A three-state model of the dipole moment μ_z of BiN, bounded by hand

BiN has a bond of 1.90 Å, with z pointing from Bi to N. Take the Coulomb Hamiltonian Ĥ of 8 electrons (22 more are frozen) in 8 orbitals: 6σ² 7σ² 3π⁴ of Hartree–Fock (RHF) in def2-TZVP (whose core potential replaces a further 60 electrons, not counted in the labels), and the span of their 4 most occupied MP2 natural virtuals. A is the dipole moment μ_z, Σqz over all charges q, about the centre of nuclear charge (in D).

Keep only the RHF determinant Φ and the normalized parts 3π² → 4π² of ĤΦ and 3π → 4π of AΦ. In that order, rounding defines a finite model. With rows separated by semicolons, the energy above Φ's, in 0.01 Eh, is
H = [0, 29, 0; 29, 83, 0; 0, 0, 53],
and A = −4.826 + 0.1B, with
B = [0, 0, 81; 0, 33, 98; 81, 98, 16].
Enclose ⟨B⟩ in the lowest eigenvector ψ of H, whose eigenvalue is E₀. Bounds are rounded outwards.

The bounds on s² and 2sΔ, and the second proof's energy U, are rounded up before they are used. Widths and the percentage come from the printed numbers.

Without its first row and column, H has Gershgorin discs that start at 83 and 53. By interlacing, its second eigenvalue is at least β = 53. The discs of B give −163 ≤ B ≤ 195. A trial vector with mean energy U and variance σ² is within an angle of ψ whose sine s obeys s² ≤ σ²/(σ² + (β − U)²). If B has mean b and variance Δ² in it, splitting ψ along and across it gives b − 2sΔ − s²(b + 163) ≤ ⟨B⟩ ≤ b + 2sΔ + s²(195 − b).

Φ itself has U = b = 0, σ² = 29² = 841 and Δ² = 81² = 6561. So s² ≤ 841/(841 + 53²) ≈ 0.231, 2sΔ ≤ 77.9, and ⟨B⟩ lies in [−116, 123].

First-order perturbation theory gives (1, −29/83, 0/53), and 20 times that rounds to v = (20, −7, 0). Then v·v = 449, Hv = (−203, −1, 0) and Bv = (0, −231, 934), so U = −4053/449 ≈ −9.0267, σ² = 41210/449 − U² ≈ 10.300, b = 1617/449 ≈ 3.601 and Δ² = 925717/449 − b² ≈ 2049. So s² ≤ 10.300/(10.300 + 62.027²) ≈ 0.00268, 2sΔ ≤ 4.69, and ⟨B⟩ lies in [−2, 9].

Correcting each entry but the first by its residual over H_ii − U gives (20, −7 + 64.2/92, 0/62), and 5 times that rounds to v = (100, −32, 0). Then v·v = 11024, Hv = (−928, 244, 0) and Bv = (0, −1056, 4964), so U = −100608/11024 ≈ −9.126270, σ² = 920720/11024 − U² ≈ 0.23079, b = 33792/11024 ≈ 3.065 and Δ² = 25756432/11024 − b² ≈ 2327. So s² ≤ 0.23079/(0.23079 + 62.126²) ≈ 5.98×10⁻⁵, 2sΔ ≤ 0.747, and ⟨B⟩ lies in [2.3, 3.9].

Correcting each entry but the first by its residual over H_ii − U gives (100, −32 + 48/92.1, 0/62.1), and 5 times that rounds to v = (500, −157, 0). Then v·v = 274649, Hv = (−4553, 1469, 0) and Bv = (0, −5181, 25114), so U = −2507133/274649 ≈ −9.12849856, σ² = 22887770/274649 − U² ≈ 0.0051339, b = 813417/274649 ≈ 2.962 and Δ² = 657555757/274649 − b² ≈ 2385. So s² ≤ 0.0051339/(0.0051339 + 62.128²) ≈ 1.34×10⁻⁶, 2sΔ ≤ 0.114, and ⟨B⟩ lies in [2.84, 3.08].

A second proof needs no gap. If H + λB − L is positive, its mean in ψ gives λ⟨B⟩ ≥ L − E₀ ≥ L − U, with U = −9.12849 from the last v. Each L is just under the lowest eigenvalue of H + λB, found numerically, at the best of 12 round λ of each sign. For λ = 0.001 and L = −9.12562 that matrix is [9.12562, 29, 0.081; 29, 92.15862, 0.098; 0.081, 0.098, 62.14162]. Eliminating from the last row up, exactly but shown rounded, leaves [9.125514, 28.999872; 28.999872, 92.158465], and finally 9.125514 − 28.999872²/92.158465 ≈ 9×10⁻⁶. All pivots are positive, so ⟨B⟩ ≥ (−9.12562 + 9.12849)/0.001 = 2.87.

For λ = −0.001 and L = −9.13157 that matrix is [9.13157, 29, −0.081; 29, 92.09857, −0.098; −0.081, −0.098, 62.11557]. Eliminating from the last row up, exactly but shown rounded, leaves [9.131464, 28.999872; 28.999872, 92.098415], and finally 9.131464 − 28.999872²/92.098415 ≈ 9×10⁻⁶. All pivots are positive, so ⟨B⟩ ≤ (−9.13157 + 9.12849)/(−0.001) = 3.08.

The second proof's interval is 1.1 times narrower than the first proof's best. Together they put ⟨B⟩ in [2.87, 3.08], and this model's ⟨A⟩ in [−4.539, −4.518] D. Diagonalization (uncertified) gives E₀ = −9.12855, a second eigenvalue of 53.0 against β = 53, and ⟨B⟩ = 2.975, of whose size the width is 7.1%. With all ¹A₁ states of these orbitals, ⟨A⟩ would be −4.38; the bounds cover neither the truncation nor the rounding.